Delsarte–Yudin bounds for 25 particles on the sphere S²² with the long-range repulsion −r^(3/2)

N = 25 classical particles lie on the unit sphere in ℝ²³, and r is the chord between two. The energy E sums −r^(3/2) over all 300 pairs, and E₀ is its minimum.

Bounds are rounded outwards (lower ones down, upper ones up). Gaps come from the printed bounds.

With t = x·y = 1 − r²/2, a pair has f(t) = −(2 − 2t)^(3/4). The zonal polynomials of S²² are P₁ = t, P₂ = (23t² − 1)/22, P₃ = (25t³ − 3t)/22, P₄ = (225t⁴ − 50t² + 1)/176, … By the addition theorem, each structure factor S_k = 1 + (2/25) Σ_pairs P_k(t) is a sum of squares. For h = Σ c_k P_k,
E = 312.5 c₀ − 12.5 h(1) + Σ_pairs (f − h) + 12.5 Σ_(k≥1) c_k S_k,
so E₀ ≥ 312.5 c₀ − 12.5 h(1) if h ≤ f and c₁, c₂, … ≥ 0.

Where should h touch f? The uniform moments are ⟨t^j⟩ = 0, 1/23, 0, … If S₁ to S_m vanished, a particle's 24 partners would have Σ t^j = 25⟨t^j⟩ − 1 = −1, 2/23, −1, … up to j = m. Rule m, the Gauss or Radau quadrature for these sums, puts w partners at each root t of a polynomial. As f's derivatives are nonnegative, its Hermite interpolant there is an h ≤ f. Each has c_k ≥ 0, and proves E₀ ≥ 12.5 Σ w f. The last column is the rule's own 1 + Σ w P_(m+1)(t), which no real configuration can make negative. All entries are calculated from the unrounded t and w.
m | polynomial | t (w) | f(t) | lower bound | S_(m+1)
1 | 24t + 1 | −1/24 (24) | −1.734 | −520.2240 | −0.047
2 | (t + 1)(529t + 21) | −1 (0.05), −0.040 (23.95) | −2.828, −1.732 | −520.1610 | 1.1
At m = 3, 23t² + 506t + 21 has a root outside (−1, 1). Rule 2 has S₄ = 1.2, S₅ = 0.92, S₆ = 1.0, S₇ = 0.96, S₈ = 1.1, and nothing negative up to k = 14, so by duality those degrees add nothing.

For an explicit h of degree 2, round the nodes to −1, −0.05, −0.05 (doubled where h is tangent). Calculated unrounded and shown to 6 decimals, f's divided differences are
order 0: −2.828427, −1.744474, −1.744474
order 1: 1.141003, 1.246053
order 2: 0.110578
h = −2.828427 + 1.141003(t + 1) + 0.110578(t + 1)(t + 0.05)
= −1.681895 + 1.257111t + 0.110578t²
= −1.677087 + 1.257111 P₁ + 0.105771 P₂.
Here f − h = (t + 1)(t + 0.05)² f⁽³⁾(ξ)/6 ≥ 0, h(1) = −0.31421 and E₀ ≥ −520.163.

The best of 1000 numerical descents has, numerically, 2 kinds of site (13 + 12). Its pairs lie at t = −1/11 (×66), −1/12 (×78), 0 (×156), where f = −1.795, −1.786, −1.682. Its verified energy gives −520.1610 ≤ E₀ ≤ −520.1391. Random positions average −502.42, so the correlation energy (the amount that the upper bound saves) is 17.72. Relative to the correlation energy, the gap is 0.48% at degree 1 and 0.12% at 2.

Of the remaining gap of 0.0219, Σ (f − h) supplies 99.9% (all shares are uncertified, and from unrounded values). Here the trial's pairs are assigned to the relaxed optimum's nearest shell in t:
r | partners, relaxed | partners, trial | share of gap
1.442 | 24.0 | 24 | 99.9%
2.000 | 0.049 | 0 | 0%
The S_k supply 0.1%. Forbidding P_k at degree 2 adds the last column to the relative gap. A 0 means zero within the solvers' tolerance.
k | c_k | relaxed S_k | trial S_k | share of gap | loss
1 | 1.26 | 0 | 0 | 0% | 1900%
2 | 0.107 | 0 | 1.4×10⁻⁵ | 0.1% | 0.36%

No slack term can exceed the gap, so a ground state has every r ≥ 1.02 (by interval bounds on the last f − h; the trial's least is 1.414) and S₁ ≤ 0.0219/(12.5c₁) ≤ 0.0014, or |Σx| ≤ 0.19.